A donor and its image at an impenetrable interface

Let r₁ and r₂ be the distances from z = −0.5 and z = 0.5 on the axis. An electron is kept to z > 0, with ψ = 0 on the boundary and H = −½∇² + 0.5/r₁ − 1/r₂ (its own image is neglected), in effective atomic units. Enclose E, the lowest level with L_z = 1, in the 3D continuum.

Bounds are rounded outwards (lower ones down, upper ones up), as are the least and greatest ratios before they are added. Gaps come from the printed numbers.

Removing the wall and the repulsion gives E ≥ −1/8.

With ξ, η = (r₁ ± r₂) and ψ = (x + iy) f(ξ)g(η), 2r₁r₂(H − ε)ψ/ψ = α(ξ) + β(η), where
  αf = (1 − ξ²)f″ − 4ξf′ − (½εξ² + ½ξ)f,
  βg = (η² − 1)g″ + 4ηg′ + (½εη² − 1.5η)g.
For positive f and g that vanish at the wall, min α + min β ≥ 0 proves E ≥ ε, and max α + max β ≤ 0 proves E ≤ ε, since (H − ε)ψ/ψ then has one sign (Barta). Write ε = −p²/0.5. Put t = (ξ − 1)/(ξ + 1) in f and η = 1 − t in g, with derivatives in t from now on. The form f = e^(−pξ)(ξ + 1)^σ u(t), with σ = 0.25/p − 2, keeps α bounded. When a quotient's numerator and denominator are expanded in t^j(1 − t)^(n − j), it is a weighted mean of the ratios of their coefficients.

At p = 0.0897:
  804609αu = −(804609t − 1609218t² + 804609t³)u″ − (1609218 − 631347.7092t − 1266564t²)u′ − (1373700.83437119 + 1131718t)u,
  u = 2 + t,
  α = (−4356619.66874238 − 3005789.12517119t + 134846t²)/[804609(2 + t)],
  with ratios −4356619.66874238/1609218 ≈ −2.707, −11719028.46265595/4023045 ≈ −2.913, −7227562.79391357/2413827 ≈ −2.994.
  βg = −(2t − t²)g″ − (4 − 4t)g′ − (1.50804609 − 1.51609218t + 0.00804609t²)g, and a finite β needs g″(1) = 0,
  g = (1 − t)(36 − 5t + 2t² − t³ + t⁴) = 36 − 41t + 7t² − 3t³ + 2t⁴ − t⁵,
  β = (109.71034076 − 21.88045107t + 47.11378768t² − 71.4195391t³ + 36.95976955t⁴ + 1.52413827t⁵ − 0.00804609t⁶)/(36 − 5t + 2t² − t³ + t⁴),
  with ratios 109.71034076/36 ≈ 3.048, 636.38159349/211 ≈ 3.016, 1583.36664373/517 ≈ 3.063, 2092.43791612/677 ≈ 3.091, 1532.23447903/500 ≈ 3.064, 598.5/198 ≈ 3.023, 102/33 ≈ 3.091.
Since −3.00 + 3.01 > 0, E ≥ −0.016093.

At p = 0.0887:
  786769αu = −(786769t − 1573538t² + 786769t³)u″ − (1573538 − 564759.6412t − 1287924t²)u′ − (1395972.80420639 + 1171038t)u,
  u = 3 + 2t,
  α = (−7334994.41261917 − 5175540.32601278t + 233772t²)/[786769(3 + 2t)],
  with ratios −7334994.41261917/2360307 ≈ −3.108, −19845529.15125112/6294152 ≈ −3.153, −12276762.73863195/3933845 ≈ −3.121.
  βg = −(2t − t²)g″ − (4 − 4t)g′ − (1.50786769 − 1.51573538t + 0.00786769t²)g,
  g = (1 − t)(34 − 5t + 2t² − t³ + t⁴) = 34 − 39t + 7t² − 3t³ + 2t⁴ − t⁵,
  β = (104.73249854 − 24.92565863t + 47.13808626t² − 71.4213231t³ + 36.96066155t⁴ + 1.52360307t⁵ − 0.00786769t⁶)/(34 − 5t + 2t² − t³ + t⁴),
  with ratios 104.73249854/34 ≈ 3.080, 603.46933261/199 ≈ 3.033, 1493.49727121/487 ≈ 3.067, 1962.52440644/637 ≈ 3.081, 1427.25610161/470 ≈ 3.037, 553.5/186 ≈ 2.976, 94/31 ≈ 3.032.
Since −3.10 + 3.09 < 0, E ≤ −0.015735.

Polynomials fitted to flatten α and β do better, and are checked exactly. Numerical solutions guide the fits and each ε. The ranges are taken at ε ≈ E, and gaps are relative to the free level's binding 1/8 for charge 1.
degree | range of α | range of β | lower | upper | relative gap | seconds
2 | 1.9e-4 | 1.5 | −0.0177 | −0.0136 | 0.033 | 0.1
3 | 1.5e-5 | 0.35 | −0.01611 | −0.01522 | 0.0071 | 0.1
4 | 1.8e-6 | 0.11 | −0.01605 | −0.01576 | 0.0023 | 0.1
6 | 5.7e-8 | 0.0050 | −0.015917 | −0.015904 | 1.0e-4 | 0.1
8 | 4.0e-9 | 2.2e-4 | −0.01591097 | −0.01591041 | 4.5e-6 | 0.1
11 | 1.8e-10 | 1.8e-6 | −0.0159106946 | −0.0159106901 | 3.6e-8 | 0.2
α and β approach the separation constants −3.053 and 3.053 (uncertified).

Varying the nucleus's z:
nucleus's z | lower | upper
0.35 | −0.01524 | −0.01523
0.45 | −0.01568 | −0.01567
0.5 | −0.01592 | −0.01591
0.7 | −0.01692 | −0.01691